A moment bootstrap for the extended Hubbard model on the decorated triangular lattice at n = 1

Spin-½ electrons move on an infinite two-dimensional lattice with sites A, B, C and D in each cell. Each cell's bonds, with the far end's cell offset in brackets, are A–B, A–C, A–D, B–A(1,0), C–A(0,1), D–A(1,1). Coordination numbers are 6 for A, and 2 for B, C and D.

  H = Σ_bonds [−t T_ij + V q_i q_j] + Σ_sites (U/2) q_i²,

with T_ij = Σ_σ (c†_iσ c_jσ + h.c.) and q_i = n_i − 1. Here t = 1, V = 1 and U = 12. There is n = 1 electron per site, and e is the ground-state energy per site. Which families of operators raise the lower bound on e most?

Bounds on e are rounded outwards (lower ones down, upper ones up), and a tiny safety margin can shift even round values. Gaps and percentages come from the rounded bounds.

For any operators O_a, the matrix ⟨O_a† O_b⟩ is positive semidefinite. The expectation values (moments) of a ground state averaged over the symmetries of H, particle–hole included, obey this. So the least energy of all symmetric moments that do, and that have the given density, is a lower bound, which a sum of squares certifies. Sites are named by position, so B10 is site B of cell (1,0). The equations of motion
  [c↑(A11), H] = −[c↑(D00) + c↑(B01) + c↑(C10) + c↑(B11) + c↑(C11) + c↑(D11)] + 12(n↓(A11) − ½) c↑(A11) + [q(D00) + q(B01) + q(C10) + q(B11) + q(C11) + q(D11)] c↑(A11),
  [c↑(B00), H] = −[c↑(A00) + c↑(A10)] + 12(n↓(B00) − ½) c↑(B00) + [q(A00) + q(A10)] c↑(B00)
suggest which O to try.

Positive density matrices on single bonds, kept throughout, give e ≥ −1.5001. At that optimum the amplitudes g = ⟨c†_i↑ c_j↑⟩ around site A have Σg² = 6 × 0.400² ≈ 0.960, above Pauli's limit ⟨n↑⟩(1 − ⟨n↑⟩) = 0.500 × 0.500 ≈ 0.250. Operators are taken from windows: those of radius 0 to 3, counted in bonds, around the site B00 hold 1, 3, 13 and 21 sites. Taking as O every c_i and c†_i in the largest window gives −1.0145. That optimum has Σg² = 6 × 0.2006² ≈ 0.241. The site is empty, spin up, spin down or doubly occupied with probabilities 0.021, 0.479, 0.479 and 0.021, for which Cauchy–Schwarz allows 0.479(√0.021 + √0.021)² ≈ 0.040, so no state has these moments. Adding b_iσ = (2n_i,−σ − 1)c_iσ gives −0.4920. With windows of radius 0, 1, 2 and 3 this bound is −1.5001, −0.8424, −0.4950 and −0.4920.

Upper bounds come from trial states. Uncorrelated sites, filled at random so as to minimize just the on-site terms, have energy 0. A Hartree–Fock state (local spins up to 0.48, a net spin of 0.25 per site) gives e ≤ −0.2655. Separate strips holding 8/9 of the bonds, in matrix-product states of bond dimension 120, give e ≤ −0.2721. A gap is the distance from a lower bound to −0.2721, relative to the energy 0.2721 gained over the uncorrelated sites.

Each round now tries every remaining family and keeps the best. One-site operators fill the window of radius 3, and the others that of radius 2, which has 12 bonds. Here a pair i, j is a bond; l is two bonds from i; S is the spin. Adjoints and all spin components are included. The 4-site ρ is the density matrix of the sites A00 B00 C00 D00. A ground state also has ⟨[H, O]⟩ = 0, which is tried for number-conserving O of low degree whose equation needs no new moments. Each entry is the rise of the rounded lower bound, in percent of the distance 0.2199 from −0.4920 to the upper bound, and 0 stands for anything under 0.05.
family | new moments at first | round 1 | round 2 | round 3 | round 4 | round 5 | round 6
{n_i, n_i², S_i, c†_i c_j} | 150 | 4.0 | 0 | 0 | 1.0 | 0.4 | 0.3
{c_i c_i, c_i c_j} | 53 | 0 | 0 | 0 | 0 | 0.2 | 0.3
q_i c_j | 81 | 27.7 | 6.1 | 7.3 | kept | kept | kept
S_i c_j | 100 | 54.6 | kept | kept | kept | kept | kept
c†_i c_j c_j | 81 | 2.0 | 0 | 0.1 | 2.0 | kept | kept
S_i S_j | 44 | 0 | 0 | 0 | 0 | 0 | 0
q_i q_j | 20 | 0 | 0 | 0 | 0 | 0 | 0
S_i c_l | 203 | 13.1 | 8.5 | kept | kept | kept | kept
S_i S_l | 228 | 0 | 0 | 0 | 0 | 0 | 0
4-site ρ | 244 | 0 | 5.5 | 0.6 | 0.5 | 0.5 | 0.5
⟨[H, O]⟩ = 0 | 0 | no equations | no equations | no equations | 0.2 | 0.5 | kept
Once S_i c_j is in, the gain from 4-site ρ grows from 0% to 5.5%. Once q_i c_j is in, the gain from c†_i c_j c_j grows from 0.1% to 2.0%. Most of what q_i c_j offered in round 1 is also supplied by S_i c_j. Most of what 4-site ρ offered in round 2 is also supplied by S_i c_l.

In the ladder each row adds to those above it. The last columns are some uncertified means at one optimum. Sums and limits use their unrounded values.
added | moments | largest matrix | seconds for this solve alone | lower bound | gap | q_i² on A | q_i² on B, C and D | T_ij | q_i q_j | S_i·S_j | Σg² | its Cauchy–Schwarz limit
bonds only | 8 | 4 | <0.1 | −1.5001 | 451% | 0.200 | 0.200 | 1.600 | −0.200 | −0.600 | 0.960 | 0.160
c_i | 15 | 21 | <0.1 | −1.0145 | 273% | 0.042 | 0.042 | 0.802 | −0.042 | −0.719 | 0.241 | 0.040
b_i | 38 | 42 | <0.1 | −0.4920 | 81% | 0.138 | 0.046 | 0.558 | −0.046 | −0.481 | 0.117 | 0.119
S_i c_j | 138 | 66 | <0.1 | −0.3719 | 37% | 0.120 | 0.045 | 0.469 | −0.034 | −0.298 | 0.082 | 0.106
S_i c_l | 519 | 132 | 0.8 | −0.3533 | 30% | 0.120 | 0.042 | 0.449 | −0.033 | −0.263 | 0.076 | 0.105
q_i c_j | 734 | 156 | 1 | −0.3372 | 24% | 0.110 | 0.039 | 0.429 | −0.024 | −0.262 | 0.069 | 0.098
c†_i c_j c_j | 987 | 180 | 2 | −0.3329 | 22% | 0.108 | 0.039 | 0.426 | −0.021 | −0.265 | 0.068 | 0.096
⟨[H, O]⟩ = 0 | 987 | 180 | 2 | −0.3317 | 22% | 0.114 | 0.041 | 0.436 | −0.021 | −0.261 | 0.071 | 0.101
4-site ρ | 1194 | 180 | 3 | −0.3307 | 22% | 0.114 | 0.041 | 0.436 | −0.021 | −0.264 | 0.071 | 0.101
all the others at once | 2052 | 180 | 7 | −0.3301 | 21% | 0.114 | 0.041 | 0.437 | −0.020 | −0.264 | 0.072 | 0.101
A spin with six neighbours has Σ_j S_i·S_j ≥ −2. In the row 'S_i c_j', site A holds a spin with probability 0.880, which allows −1.760, yet the sum is −1.787. The later rows respect this to 0.01 at that site.

From the bound −0.3307 after round 6, leaving out b_i costs 0.1288; c_i costs 0.1122; S_i c_j costs 0.0406; q_i c_j costs 0.0195; S_i c_l costs 0.0089; c†_i c_j c_j costs 0.0052; ⟨[H, O]⟩ = 0 costs 0.0011; 4-site ρ costs 0.0010.

The gap 0.0580 of the best bound splits among the terms of H by the difference of their uncertified means:
term | coefficient per site | mean in the bound | in the best trial state | part of the gap
q_i² on A | 1.5 | 0.11376 | 0.08741 | −0.0395
q_i² on B, C and D | 4.5 | 0.04096 | 0.03149 | −0.0426
T_ij | −1.5 | 0.43697 | 0.34897 | 0.1320
q_i q_j | 1.5 | −0.01971 | −0.01432 | 0.0081

Result: −0.3301 ≤ e ≤ −0.2721, a gap of 21%. The best mean-field energy found, −0.2655, is too high by 0.0066 to 0.0646.